The order of the low levels of HeH₄⁴⁺ (centred square, R = 2 bohr)

Two electrons move in the continuum around fixed nuclei: He, H(2), H(3) and H(4) go round a square, at a distance R from H(1) at its centre, where R = 2. In atomic units Ĥ = h₁ + h₂ + 1/r₁₂, with h = −∇²/2 − 1/r_H(1) − 2/r_He − 1/r_H(2) − 1/r_H(3) − 1/r_H(4). Energies omit the nuclear repulsion, 3·1/2 + 2/2 + 2·1/2.8284 + 2·2/2.8284 + 1/4 + 2/4 ≈ 5.371. The point group is C2v, with H(1) at (0, 0, −0.33), He at (0, 0, 1.67), H(2) at (0, 2.00, −0.33) and H(3) at (0, 0, −2.33) and the others placed by symmetry. Levels are numbered 1¹A₁, 2¹A₁, … in each sector. How much of their order can be proved?

Bounds are rounded outwards (lower ones down, upper ones up). Gaps come from the printed numbers.

The states of h below −0.84 are counted by the eigenvalues above 1 of its Birman–Schwinger kernel. Expanding that in 1925 Sturmians, with a bound on the rest, shows that eigenvalue number 28 is at most 0.986, so there are only 27: 12×a₁ + 6×b₂ + 6×b₁ + 3×a₂. Gaussian orbitals |i⟩ approximate those, and 3×b₂ + 4×a₁ + b₁ + a₂ more allow for correlation. Bounds on their residuals prove h ≥ Σ eᵢ|i⟩⟨i| − 0.84(1 − P), where P projects on all 36. These are the main ones used below, with their radius about the centre of charge, their mean inverse distance from each kind of centre (which shows where they sit) and their e:

orbital | √⟨r²⟩ | ⟨1/r_H(1)⟩ | ⟨1/r_He⟩ | ⟨1/r_H(2)⟩ | ⟨1/r_H(3)⟩ | e
1a₁ | 1.72 | 0.59 | 1.86 | 0.38 | 0.27 | −3.514
2a₁ | 1.53 | 1.10 | 0.65 | 0.51 | 0.52 | −2.815
1b₂ | 2.07 | 0.57 | 0.42 | 0.70 | 0.37 | −2.318
3a₁ | 2.35 | 0.57 | 0.41 | 0.40 | 1.03 | −2.065
1b₁ | 2.1 | 0.57 | 0.52 | 0.39 | 0.34 | −1.930
4a₁ | 2.4 | 0.68 | 0.39 | 0.68 | 0.35 | −1.921
2b₂ | 2.5 | 0.44 | 0.56 | 0.42 | 0.32 | −1.659
2b₁ | 2.7 | 0.44 | 0.47 | 0.34 | 0.39 | −1.504
5a₁ | 3.0 | 0.37 | 0.56 | 0.36 | 0.26 | −1.498

Without repulsion a configuration has its bare energy, the sum of its e. A state with an electron outside P is only known to lie above −3.514 − 0.84 = −4.354, a ceiling on every bound from these orbitals. Bazley's projection restores part of the repulsion: by Cauchy–Schwarz, 1/r₁₂ is at least the operator that is (Q r₁₂ Q)⁻¹ on a set Q of configurations and 0 elsewhere, so that replacement lowers every level. Here Q holds all 1296 products, and the true Ĥ in the same space gives upper bounds (44 s). Each gap is relative to the level's distance below the one-electron ion at −3.511.

level | leading configuration (uncertified) | its bare energy | lower | upper | gap
1¹A₁ | (1a₁)² 71% | −3.514 − 3.514 = −7.028 | −6.163 | −6.114 | 1.9%
1³A₁ | 1a₁ 2a₁ 97% | −3.514 − 2.815 = −6.329 | −5.894 | −5.882 | 0.51%
2¹A₁ | 1a₁ 2a₁ 61% | −3.514 − 2.815 = −6.329 | −5.693 | −5.624 | 3.3%
1³B₂ | 1a₁ 1b₂ 98% | −3.514 − 2.318 = −5.832 | −5.434 | −5.421 | 0.68%
1¹B₂ | 1a₁ 1b₂ 96% | −3.514 − 2.318 = −5.832 | −5.413 | −5.398 | 0.79%
2³A₁ | 1a₁ 3a₁ 95% | −3.514 − 2.065 = −5.579 | −5.244 | −5.230 | 0.81%
3¹A₁ | 1a₁ 3a₁ 75% | −3.514 − 2.065 = −5.579 | −5.198 | −5.164 | 2.1%
3³A₁ | 1a₁ 4a₁ 97% | −3.514 − 1.921 = −5.435 | −5.060 | −5.041 | 1.2%
4¹A₁ | 1a₁ 4a₁ 61% | −3.514 − 1.921 = −5.435 | −5.051 | −5.023 | 1.9%
1³B₁ | 1a₁ 1b₁ 93% | −3.514 − 1.930 = −5.444 | −5.013 | −4.997 | 1.1%
5¹A₁ | (2a₁)² 64% | −2.815 − 2.815 = −5.630 | −5.012 | −4.975 | 2.5%
1¹B₁ | 1a₁ 1b₁ 87% | −3.514 − 1.930 = −5.444 | −4.986 | −4.963 | 1.6%
2³B₂ | 1a₁ 2b₂ 63% | −3.514 − 1.659 = −5.173 | −4.753 | −4.739 | 1.1%
3³B₂ | 2a₁ 1b₂ 70% | −2.815 − 2.318 = −5.133 | −4.714 | −4.698 | 1.3%
2¹B₂ | 1a₁ 2b₂ 75% | −3.514 − 1.659 = −5.173 | −4.711 | −4.689 | 1.9%
2³B₁ | 1a₁ 2b₁ 86% | −3.514 − 1.504 = −5.018 | −4.634 | −4.617 | 1.5%
4³A₁ | 1a₁ 5a₁ 87% | −3.514 − 1.498 = −5.012 | −4.630 | −4.614 | 1.5%

The same calculation puts every other level at −4.606 or above, so exactly 8·1 + 9·3 = 35 states lie lower, counting each level's spin and spatial degeneracy. The proved order is 1¹A₁ < 1³A₁ < 2¹A₁ < 1³B₂ < 1¹B₂ < 2³A₁ < 3¹A₁ < {3³A₁, 4¹A₁} < {1³B₁, 5¹A₁, 1¹B₁} < 2³B₂ < {3³B₂, 2¹B₂} < {2³B₁, 4³A₁}, with chains of overlapping enclosures in braces. Within braces, 1³B₁ lies below 1¹B₁. Repulsion puts 4¹A₁ below 5¹A₁, although 1a₁ 4a₁ starts 0.195 above (2a₁)².

Separate Temple–Lehmann bounds with correlated Gaussians narrow 1¹A₁ to [−6.119657, −6.119464], 1³A₁ to [−5.883053, −5.882937] and 1³B₂ to [−5.422301, −5.422166].

Where one configuration makes up at least half of both a triplet and a singlet of the same symmetry, the best of these enclosures test Hund's rule. The means are those of the pure configuration in each spin:

configuration | levels | ⟨r₁₂⟩ | ⟨1/r₁₂⟩ | singlet − triplet | lower level
1a₁ 2a₁ | 1³A₁, 2¹A₁ | 2.46, 2.11 | 0.461, 0.682 | [0.189937, 0.259053] | triplet
1a₁ 1b₂ | 1³B₂, 1¹B₂ | 2.67, 2.55 | 0.422, 0.468 | [0.009166, 0.024301] | triplet
1a₁ 3a₁ | 2³A₁, 3¹A₁ | 3.36, 3.30 | 0.355, 0.418 | [0.032, 0.080] | triplet
1a₁ 4a₁ | 3³A₁, 4¹A₁ | 2.87, 2.83 | 0.396, 0.432 | [−0.010, 0.037] | undecided
1a₁ 1b₁ | 1³B₁, 1¹B₁ | 2.43, 2.27 | 0.481, 0.560 | [0.011, 0.050] | triplet
1a₁ 2b₂ | 2³B₂, 2¹B₂ | 2.56, 2.44 | 0.484, 0.576 | [0.028, 0.064] | triplet